The ground-state spin of Mn₈ as a triakis tetrahedron

Sites 1, 3, 5, 8 are Mn³⁺ (s = 2); sites 2, 4, 6, 7 are Mn²⁺ (s = 5/2). H = Σ J Sᵢ·Sⱼ over 18 bonds (model values, cm⁻¹):
J = 2 on 1–2, 1–4, 1–7, 2–3, 2–8, 3–4, 3–6, 4–5, 5–6, 5–7, 6–8, 7–8
J = 1 on 2–4, 2–6, 2–7, 4–6, 4–7, 6–7
Without diagonalizing, which total spin from 0 to 18 has the least energy E(S)? M is the total Sᶻ.

Bounds are rounded outwards (lower ones down, upper ones up). Differences and the percentage come from the printed bounds.

Lieb–Mattis fails on the loop 1–2–4–1, with its 3 antiferromagnetic bonds. A best collinear state turns 2, 4, 6, 7 down and frustrates 2–4, 2–6, 2–7, 4–6, 4–7, 6–7, for an energy −157.5 + 2×37.5 = −82.5 and |M| = 2.

S(A) sums the spins on the sites A, and a ⊗ b → c gives the sizes of two spins and of their sum. In a coupled state Sᵢ acts as gᵢS(A) (projection theorem), with g = 1 at first. Joining A to B adds the energy K times the product S(A)·S(B), where K = Σ J gᵢgⱼ over the bonds between them:
  Align S(1,3,5) to 6: g = 1/3.
  Align S(2,6,7) to 15/2: g = 1/3, inner bonds 3×1×6.25 = 18.75.
  S(2,6,7) with S₈, 15/2 ⊗ 2 → 11/2: product (35.75 − 63.75 − 6)/2 = −17, K = 3×2×(1/3) = 2, energy −34; g scales by (63.75 − 17)/35.75 = 17/13 and −4/13.
  S(2,6,7,8) with S₄, 11/2 ⊗ 5/2 → 8: product (72 − 35.75 − 8.75)/2 = 13.75, K = 3×1×(17/39) = 17/13, energy 935/52; g scales by (35.75 + 13.75)/72 = 11/16 and 5/16.
  S(1,3,5) with S(2,4,6,7,8), 6 ⊗ 8 → 2: product (6 − 42 − 72)/2 = −54, K = 6×2×(187/624)×(1/3) + 3×2×(5/16)×(1/3) = 569/312, energy −5121/52.
So min E ≤ 18.75 − 34 + 935/52 − 5121/52 = −95.75, with S = 2. A matrix-product state certifies E(2) ≤ −98.294. Any sector with a lower bound above that is out.

Split H − (55/4)M into solvable pieces and their symmetry images, whose minima add up to a lower bound. M′ is a piece's own M:
  (1/3) S₂·S(1,3) − (7/6)M′ is least at 5/2 ⊗ 4 → 5/2: (1/3)×(−10) − (7/6)×(5/2) = −25/4 [12 images]
  (1/4) S(1,2,4,7)² − (7/4)M′ is least at spin 5/2: (1/4)×(35/4) − (7/4)×(5/2) = −35/16; likewise S(2,3,4,6)², S(2,6,7,8)² and S(4,5,6,7)²
  (5/12) S(1,3)·S(2,4) − (5/3)M′ is least at 4 ⊗ 5 → 3: (5/12)×(−19) − (5/3)×3 = −155/12 [6 images]
Bonds in several pieces get their full J: 1/2 + 2×5/12 + 2×1/3 = 2 on 1–2; 2×1/2 = 1 on 2–4 (and bonds equivalent by symmetry). The pieces' fields total 7/4 + 3×5/3 + 6×7/6 = 55/4 on 1, 3, 5, 8; 3×7/4 + 3×5/3 + 3×7/6 = 55/4 on 2, 4, 6, 7. Subtract the squares' s(s+1) terms, 129/4. The sum is −12×25/4 − 4×35/16 − 6×155/12 − 129/4 = −387/2, so at M = S, E(S) ≥ −387/2 + (55/4)S. That reaches −98.294 at S ≈ 6.92, and excludes S ≥ 7.

A moment bound minimizes ⟨H⟩ requiring only ⟨O†O⟩ ≥ 0 for spin polynomials O of a given degree (at degree 3, scalars and vectors on connected sites), and that S² acts as S(S+1) in the moments used. Optimality adds two facts about a sector's lowest state: ⟨[H, Sᵢ·Sⱼ×Sₖ]⟩ = 0, and ⟨[O, [H, O]]⟩ ≥ 0 for O = Σ c Sᵢ·Sⱼ. Certified bounds on E(S) (costs are for S = 2), with a dash where one wasn't run:
S | multiplets | degree 1 (4 moments, <0.1 s) ≥ | degree 2 (36, <0.1 s) ≥ | + optimality (36, 0.1 s) ≥ | + degree 3 (211, 0.6 s) ≥ | trial ≤
0 | 1650 | −116.448 | −95.999 | – | – | –
1 | 4735 | −120.357 | −97.734 | −97.716 | −97.468 | −97.224
2 | 7221 | −120.001 | −98.475 | −98.433 | −98.297 | −98.294
3 | 8844 | −115.501 | −94.008 | −93.913 | −93.673 | −93.660
4 | 9500 | −109.501 | −87.911 | – | – | –
5 | 9250 | −102.001 | −80.285 | – | – | –
6 | 8290 | −93.001 | – | – | – | –
The spins not listed are already excluded.

Degree 1 removes S = 6; degree 2 removes S = 0, 1, 3, 4 and 5. E(2) is enclosed to 0.003 cm⁻¹ (0.0031% of 98.294). So the ground state has S = 2, as the collinear state suggests. The lowest level of another spin lies between −97.468 + 98.294 = 0.826 and −97.224 + 98.297 = 1.073 cm⁻¹ higher.

Uncertified mean ⟨Sᶻᵢ⟩ at M = S = 2 in the last relaxation (trial state in brackets): −1.29 (−1.30) on {1,3,5,8}, 1.79 (1.80) on {2,4,6,7}.